A particle in a decomino with three partitions

· A B ·
C D E F
G H I J

A to J are unit squares. Walls of zero thickness stand between A and B, between D and H and between H and I. Bound the lowest eigenvalue λ of the continuum −∇² in the lettered region, with ψ = 0 on its walls. How much does λ rise when one square is removed?

Bounds, including those on each rise, are rounded outwards (lower ones down, upper ones up). Gaps and rises come from the printed bounds.

Enlarging the region lowers λ, so the enclosing 4×3 box gives λ ≥ π²(1/16 + 1/9) ≥ 1.713. Rounding it into a disc of the same area 10 also lowers it (Faber–Krahn), so λ ≥ 2.4048²π/10 ≥ 1.816. Along a wall-to-wall chord of length ℓ, the kinetic energy is at least π²/ℓ² per unit probability. Summed over the axis-parallel chords through a point, 1/ℓ² is 1/16 + 1/9 = 25/144 in E; 1/16 + 1/4 = 5/16 in C, D and F; 1/9 + 1/4 = 13/36 in I; 1/4 + 1/4 = 1/2 in G and J; 1/9 + 1 = 10/9 in B; 1/4 + 1 = 5/4 in A and H. So λ ≥ 25π²/144 ≥ 1.713.

The inscribed 2×2 rectangle EFIJ gives λ ≤ π²/2 ≤ 4.935. A better trial state mixes the normalized ground states of three rectangles, each extended by zero: u₁ on EFIJ (2×2, level 4.935), u₂ on CDEF (4×1, level 10.49) and u₃ on BEI (1×3, level 10.97). Where they overlap, (∫uᵢuⱼ, ∫∇uᵢ·∇uⱼ) is (0.360, 1.12) for u₁u₂; (0.486, 1.74) for u₁u₃; (0.415, 0.712) for u₂u₃. These are rounded to the safe side, and ψ = 20u₁ + 3u₂ + 2u₃ has ∫ψ² ≥ 500.06 and ∫|∇ψ|² ≤ 2394.434, so λ ≤ 4.789.

Hersch's method gives each shared edge its own number p, and adds p∫ψ² over that edge to the energy on one side and −p∫ψ² on the other, which changes nothing in total. Each square then separates into intervals with these Robin coefficients at their ends (∞ at walls), and λ is at least the lowest square's level. The table gives each interval's two coefficients and its ground state, with rounded constants and coordinates measured within the square, and adds up the exact levels, each rounded down.

square | x ends: ground state | y ends: ground state | level ≥
A | (∞, ∞): sin(πx) | (−2.5, ∞): sinh(2.46(1−y)) | 9.86 − 6.08 = 3.78
B | (∞, ∞): sin(πx) | (−2.5, ∞): sinh(2.46(1−y)) | 9.86 − 6.08 = 3.78
C | (∞, −1.3): sinh(0.978x) | (1.5, ∞): sin(2.17(1−y)) | −0.96 + 4.72 = 3.76
D | (1.3, −1.3): exp(1.3x) | (∞, 2.5): sin(2.38y) | −1.69 + 5.66 = 3.97
E | (1.3, 0.6): cos(1.25x − 0.80) | (0.7, 2.5): sin(1.48(1−y) + 0.53) | 1.56 + 2.18 = 3.74
F | (−0.6, ∞): sin(1.05(1−x)) | (0.2, ∞): sin(1.69(1−y)) | 1.10 + 2.85 = 3.95
G | (∞, 2.5): sin(2.38x) | (∞, −1.5): sinh(1.29y) | 5.66 − 1.66 = 4.00
H | (−2.5, ∞): sinh(2.46(1−x)) | (∞, ∞): sin(πy) | −6.08 + 9.86 = 3.78
I | (∞, 0.3): sin(1.74x) | (∞, −0.7): sin(0.921y) | 3.03 + 0.84 = 3.87
J | (−0.3, ∞): sin(1.35(1−x)) | (∞, −0.2): sin(1.43y) | 1.82 + 2.05 = 3.87

Hence λ ≥ 3.74, set by E. Subdividing tightens this. Each row below uses the optimal p on its grid for the lower bound, and Rayleigh–Ritz with piecewise biquadratic functions for the upper one. Graded parts grow as 1:3:5:… from both ends.

parts per side | numbers p | functions | lower | upper | gap/upper | time
1 | 10 | 21 | 3.84 | 4.38 | 12% | 7 ms
2 equal | 60 | 121 | 3.98 | 4.32 | 7.9% | 20 ms
4 equal | 280 | 561 | 4.12 | 4.29 | 4.0% | 30 ms
8 equal | 1200 | 2401 | 4.196 | 4.276 | 1.9% | 0.1 s
8 graded | 1200 | 2401 | 4.230 | 4.267 | 0.87% | 0.1 s
16 graded | 4960 | 9921 | 4.253 | 4.265 | 0.28% | 0.5 s

The certificate's 3.74 closes 79% of the gap between Faber–Krahn's 1.816 and the upper bound 4.265.

Removing a square can only raise λ. The same method encloses the new level, here for seven of the squares, favouring the well-occupied ones, beside the (uncertified) probability that each held before. Rises are measured from [4.253, 4.265].

removed | probability | lower | upper | rise
B | 1.8% | 4.662 | 4.669 | 9.3% to 9.8%
C, which cuts off GH | 0.1% | 4.265 | 4.283 | at most 0.71%
E, which cuts off B and FIJ | 39% | 7.912 | 7.982 | 85% to 88%
F | 19% | 6.635 | 6.702 | 55% to 58%
H | <0.1% | 4.247 | 4.266 | at most 0.31%
I | 20% | 6.788 | 6.853 | 59% to 62%
J | 16% | 6.026 | 6.086 | 41% to 44%